Bounds on the lowest ²E₁ and ⁴A₂ levels of H₆³⁺ (pentagonal pyramid, R = 3 bohr)

Three electrons move in the continuum around fixed nuclei: H(1) is the apex of a pentagonal pyramid with every edge R, and H(2), H(3), H(4), H(5) and H(6) go round its base, where R = 3. In atomic units Ĥ = h₁ + h₂ + h₃ + 1/r₁₂ + 1/r₁₃ + 1/r₂₃, with h = −∇²/2 − 1/r_H(1) − 1/r_H(2) − 1/r_H(3) − 1/r_H(4) − 1/r_H(5) − 1/r_H(6). Energies omit the nuclear repulsion, 10·1/3 + 5·1/4.854 ≈ 4.363. The point group is C5v, with H(1) at (0, 0, 1.31) and H(2) at (2.55, 0, −0.26) and the others placed by symmetry. In each of the sectors ²E₁ (transforming like x) and ⁴A₂, the levels are E₀ ≤ E₁ ≤ …, with each multiplet counted once. Enclose E₀.

Bounds are rounded outwards (lower ones and ρ down, upper ones up). Percentage gaps come from the printed numbers.

The simplest bound unites the centres. With the hydrogen-like g_A = −∇²/2 − 6/r_A, h = (1/6)g_H(1) + (1/6)g_H(2) + (1/6)g_H(3) + (1/6)g_H(4) + (1/6)g_H(5) + (1/6)g_H(6), so dropping the repulsion and filling each g's shells gives at least −40.5 for doublets (1s² 2s) and −27 for quartets (1s 2s 2p). The states of h below −0.77 are counted by the eigenvalues above 1 of its Birman–Schwinger kernel. Expanding that in 1224 Sturmians, with a bound on the rest, shows that eigenvalue number 29 is at most 0.979, so there are only 28: 8×a₁ + 6×e₁ + 4×e₂. Gaussian orbitals |i⟩ approximate those, and e₂ + 2×e₁ + 2×a₁ more allow for correlation. Bounds on their residuals prove h ≥ Σ eᵢ|i⟩⟨i| − 0.77(1 − P), where P projects on all 36. These are the main ones used below, with their radius about the centre of charge, their mean inverse distance from each kind of centre (which shows where they sit) and their e:

orbital | √⟨r²⟩ | ⟨1/r_H(1)⟩ | ⟨1/r_H(2)⟩ | e
1a₁ | 1.95 | 0.76 | 0.39 | −2.2978
1e₁ | 2.59 | 0.38 | 0.44 | −1.9704
2a₁ | 2.42 | 0.81 | 0.38 | −1.8501
1e₂ | 2.88 | 0.33 | 0.47 | −1.6919
3a₁ | 2.8 | 0.39 | 0.35 | −1.4839
2e₁ | 3.1 | 0.42 | 0.32 | −1.3016

Without repulsion a configuration has its bare energy, the sum of its e. Bazley's projection restores part of the repulsion: by Cauchy–Schwarz, 1/r₁₂ is at least the operator that is (Q r₁₂ Q)⁻¹ on a set Q of orbital pairs and 0 elsewhere. One use of it is to split Ĥ into pairs, as half the sum of hᵢ + hⱼ + 2/rᵢⱼ. Each term is then above −3.683 (³E₁) as a triplet and −3.814 (¹A₁) as a singlet. That gives (3/4)(−3.683 − 3.814) ≥ −5.623 for doublets, which have on average 3/2 pairs of each kind, and (3/2)(−3.683) ≥ −5.525 for quartets, whose three pairs are all triplets. With the three projected repulsions kept together, a state with an electron outside P is only known to lie above the other two electrons' bound plus that electron's −0.77. That is a ceiling on the bounds, at −4.160 − 0.77 = −4.930 for doublets and −3.963 − 0.77 = −4.733 for quartets. With all pairs in Q, the sectors with the lowest bounds are:

sector | lowest configuration | bare | configurations | E₀ ≥
²E₁ | (1a₁)² 1e₁ | −2.2978 − 2.2978 − 1.9704 = −6.5660 | 3122 | −5.486
²A₁ | (1a₁)² 2a₁ | −2.2978 − 2.2978 − 1.8501 = −6.4457 | 1740 | −5.322
²E₂ | (1a₁)² 1e₂ | −2.2978 − 2.2978 − 1.6919 = −6.2875 | 3073 | −5.300
²A₂ | 1a₁ (1e₁)² | −2.2978 − 1.9704 − 1.9704 = −6.2386 | 1410 | −5.174
⁴A₂ | 1a₁ (1e₁)² | −2.2978 − 1.9704 − 1.9704 = −6.2386 | 730 | −5.337
⁴E₁ | 1a₁ 1e₁ 2a₁ | −2.2978 − 1.9704 − 1.8501 = −6.1183 | 1434 | −5.185
⁴E₂ | 1a₁ 1e₁ 1e₂ | −2.2978 − 1.9704 − 1.6919 = −5.9601 | 1411 | −5.104
⁴A₁ | 1a₁ 2a₁ 3a₁ | −2.2978 − 1.8501 − 1.4839 = −5.6318 | 720 | ceiling

The next bare energies in ²E₁ are 1a₁ 1e₁ 2a₁ at −6.1183, 1a₁ 1e₁ 1e₂ at −5.9601 and (1e₁)³ at −5.9112. The next bare energies in ⁴A₂ are (1e₁)² 2a₁ at −5.7909, 1a₁ (1e₂)² at −5.6816 and 1a₁ 1e₁ 2e₁ at −5.5698. With Q limited to pairs of the lowest orbitals (45 s in all), the ceiling and the first two levels' bounds are:

orbitals | ²E₁ ceiling | E₀ ≥ | E₁ ≥ | ⁴A₂ ceiling | E₀ ≥ | E₁ ≥
3 | −4.953 | −5.831 | −5.735 | −4.918 | −5.682 | −5.505
4 | −4.948 | −5.682 | −5.671 | −4.760 | −5.682 | −5.379
6 | −4.947 | −5.515 | −5.479 | −4.746 | −5.361 | −5.277
9 | −4.940 | −5.506 | −5.294 | −4.740 | −5.354 | −5.094
14 | −4.936 | −5.495 | −5.154 | −4.736 | −5.343 | −4.954
20 | −4.934 | −5.494 | −5.133 | −4.735 | −5.343 | −4.895
28 | −4.933 | −5.490 | −5.129 | −4.734 | −5.340 | −4.892
32 | −4.932 | −5.488 | −5.127 | −4.734 | −5.338 | −4.889
36 | −4.930 | −5.486 | −5.124 | −4.733 | −5.337 | −4.886

For a normalized ψ of K symmetrized correlated Gaussians, λ = ⟨Ĥ⟩ is an upper bound and r = (Ĥ − λ)ψ is the residual. If λ < ρ ≤ E₁, then (Ĥ − E₀)(Ĥ − ρ) ≥ 0, which gives Temple's E₀ ≥ λ − ‖r‖²/(ρ − λ). Even with half its kinetic energy, h is certified to stay above −3.1. So with T the electrons' kinetic energy and any s > 0, Ĥ + c ≥ (T + s)/2 for c = 9.3 + s/2. Dividing the product by Ĥ + c discounts the residual's short wavelengths, and gives the weighted bound E₀ ≥ λ − μ(ρ + c)/(ρ − λ) for a certified μ ≥ 2⟨r|(T + s)⁻¹|r⟩. Both norms are rounded up far enough to cover the rounding of λ.

²E₁ has ρ = −5.124, s = 2 and c = 10.3:

K | λ | ‖r‖² | μ | Temple's bound | weighted bound | seconds
1 | −5.231 | 0.875 | 0.244 | −13.41 | −17.035 | 0.2
2 | −5.350 | 0.931 | 0.161 | −9.47 | −9.038 | 0.5
4 | −5.398 | 0.735 | 0.0816 | −8.09 | −6.940 | 1.0
8 | −5.436 | 0.641 | 0.0455 | −7.50 | −6.191 | 2.7
16 | −5.452 | 0.433 | 0.0219 | −6.78 | −5.798 | 8.6
32 | −5.461 | 0.297 | 0.0103 | −6.343 | −5.620 | 25
64 | −5.4653 | 0.214 | 0.00411 | −6.093 | −5.5277 | 99

In the last row ρ − λ = 0.3413, so the weighted bound subtracts 0.00411·5.176/0.3413 ≤ 0.0624.

⁴A₂ has ρ = −4.886, s = 2 and c = 10.3:

K | λ | ‖r‖² | μ | Temple's bound | weighted bound | seconds
1 | −5.199 | 0.917 | 0.158 | −8.13 | −7.932 | 0.2
2 | −5.256 | 0.766 | 0.0810 | −7.33 | −6.442 | 0.4
4 | −5.292 | 0.743 | 0.0541 | −7.13 | −6.014 | 1
8 | −5.311 | 0.506 | 0.0227 | −6.51 | −5.601 | 3.3
16 | −5.3215 | 0.289 | 0.00782 | −5.986 | −5.4188 | 7.5
32 | −5.3246 | 0.180 | 0.00274 | −5.735 | −5.3585 | 29
64 | −5.32561 | 0.0918 | 0.000762 | −5.535 | −5.33500 | 120

In the last row ρ − λ = 0.43961, so the weighted bound subtracts 0.000762·5.414/0.43961 ≤ 0.00939.

Here are the lower bounds together. In brackets is each one's gap to the best upper bound, relative to the ionization energy (the ion's ground energy, from a separate trial function, less this level's upper bound: −4.150 + 5.465 = 1.315 for ²E₁) and the mean electron repulsion (0.853 for ⁴A₂).

method | ²E₁ | ⁴A₂
united centres | −40.5 (2664%) | −27 (2541%)
bare | −6.5660 (84%) | −6.2386 (107%)
pairs | −5.623 (12%) | −5.525 (23%)
Bazley, 36 orbitals | −5.486 (1.6%) | −5.337 (1.3%)
Temple | −6.093 (48%) | −5.535 (25%)
weighted | −5.5277 (4.7%) | −5.33500 (1.1%)
E₀ ∈ | [−5.486, −5.4653] | [−5.33500, −5.32561]

⁴A₂ − ²E₁ is in [0.13030, 0.16039], and the first row whose bound on ⁴A₂ proves that order is "Bazley, 36 orbitals". Adding at least 4.363 for the centres puts ²E₁ above −1.123, at least 0.377 above separated ground-state H + H + H + H⁺ + H⁺ + H⁺ (−1/2 − 1/2 − 1/2 = −1.5). Adding at least 4.363 for the centres puts ⁴A₂ above −0.972, at least 0.528 above separated ground-state H + H + H + H⁺ + H⁺ + H⁺. The lowest doublet is ²E₁, as the same methods give ²A₁ ≥ −5.322, ²E₂ ≥ −5.300 and ²A₂ ≥ −5.174. The lowest quartet is ⁴A₂, as the same methods give ⁴E₁ ≥ −5.185, ⁴E₂ ≥ −5.104 and at least −4.733 in every other sector. The last trial functions have these means, which are not bounds (Σ runs over the electrons or their pairs, and equivalent centres are averaged):

state | kinetic energy | r₁₂ | Σ1/rᵢⱼ | Σ1/r_H(1) | Σ1/r_H(2)
²E₁ | 1.369 | 3.62 | 0.971 | 1.563 | 1.248
⁴A₂ | 1.574 | 3.90 | 0.853 | 1.335 | 1.284